Is there a bond in the 9kδu state of He₂³⁺?

An electron in ℝ³ has H = −½Δ − 2/r_A − 2/r_B in atomic units, with A and B fixed R apart. In ξ = (r_A+r_B)/R and η = (r_B−r_A)/R, the level that becomes 9k in the united atom, 9kδu, has axial angular momentum m = 2, one node in ξ and 5 nodes in η. With its energy E(R), does W = E + 4/R have a well, or dip under its limit at infinite R?

Bounds are rounded outwards (lower ones down, upper ones up), with distances after "good to" rounded up. The percentage and the limit on t come from the printed numbers, and are rounded down.

At large R, 9kδu becomes the antisymmetric pair of n = 6 parabolic states with n₁ = 1, n₂ = 2, at −1/18. There W ≈ −1/18 + 2/R − 9/R² + 261/R³ (uncertified), which repels at long range through the charges 2 and 1 of the fragments.

With E = −2p²/R², 2r_Ar_B(H−E) is the sum of X = −∂(ξ²−1)∂ + 4/(ξ²−1) + p²(ξ²−1) − 4Rξ on ξ > 1 and Y = −∂(1−η²)∂ + 4/(1−η²) + p²(1−η²) on |η| < 1. X's second eigenvalue α and Y's sixth β grow with p and cancel at the level, so 9kδu lies above a trial energy exactly when α + β > 0 there. On Laguerre and Legendre series, X and Y are diagonal plus a sum of squares. Dropping the squares beyond a cut gives exact floors under α and β, and zeroing the coefficients beyond it gives ceilings. At R = 78, cuts at N Laguerre and L Legendre terms of the right parity give:
N | L | W ≥ | W ≤ | above −1/18?
3 | 4 | −0.0645 | −0.0228 | undecided
3 | 5 | −0.0435 | −0.0275 | yes
4 | 6 | −0.0375 | −0.0302 | yes
4 | 7 | −0.0322 | −0.0310 | yes
4 | 8 | −0.0313 | −0.0311 | yes

By the virial theorem the product RE falls as R grows, with slope −⟨−½Δ⟩. So a floor under E at R keeps W ≥ −1/18 inwards as far as (RE + 4)/(−1/18). From R = 250:
E(250) ≥ −0.0637, so RW ≥ 250×(−0.0637) + 4 = −11.925, good to 215.
E(215) ≥ −0.0651, so RW ≥ 215×(−0.0651) + 4 = −9.9965, good to 180.
E(180) ≥ −0.067, so RW ≥ 180×(−0.067) + 4 = −8.06, good to 146.
E(146) ≥ −0.0697, so RW ≥ 146×(−0.0697) + 4 = −6.1762, good to 112.
E(112) ≥ −0.0741, so RW ≥ 112×(−0.0741) + 4 = −4.2992, good to 78.
E(78) ≥ −0.0825, so RW ≥ 78×(−0.0825) + 4 = −2.435, good to 44.
E(44) ≥ −0.103, so RW ≥ 44×(−0.103) + 4 = −0.532, good to 10.
E(10) ≥ −0.104, so RW ≥ 10×(−0.104) + 4 = 2.96, which isn't negative.
These 8 steps (60 ms) prove W ≥ −1/18 for all R ≤ 250. They exclude neither a well above −1/18 nor one beyond 250. The 2/R alone would allow steps of 2/(1/18) ≈ 36; the first is 35, and the shortest but the last 34.

At R = 78, E ≤ −0.08241 lies at least 0.0268 under −1/18, which is at least 52.2% of the repulsion 4/78. Multiplying both charges by t and dividing R by t multiplies E by t² and the repulsion by t³, so 9kδu would dip under its limit for t < 0.522.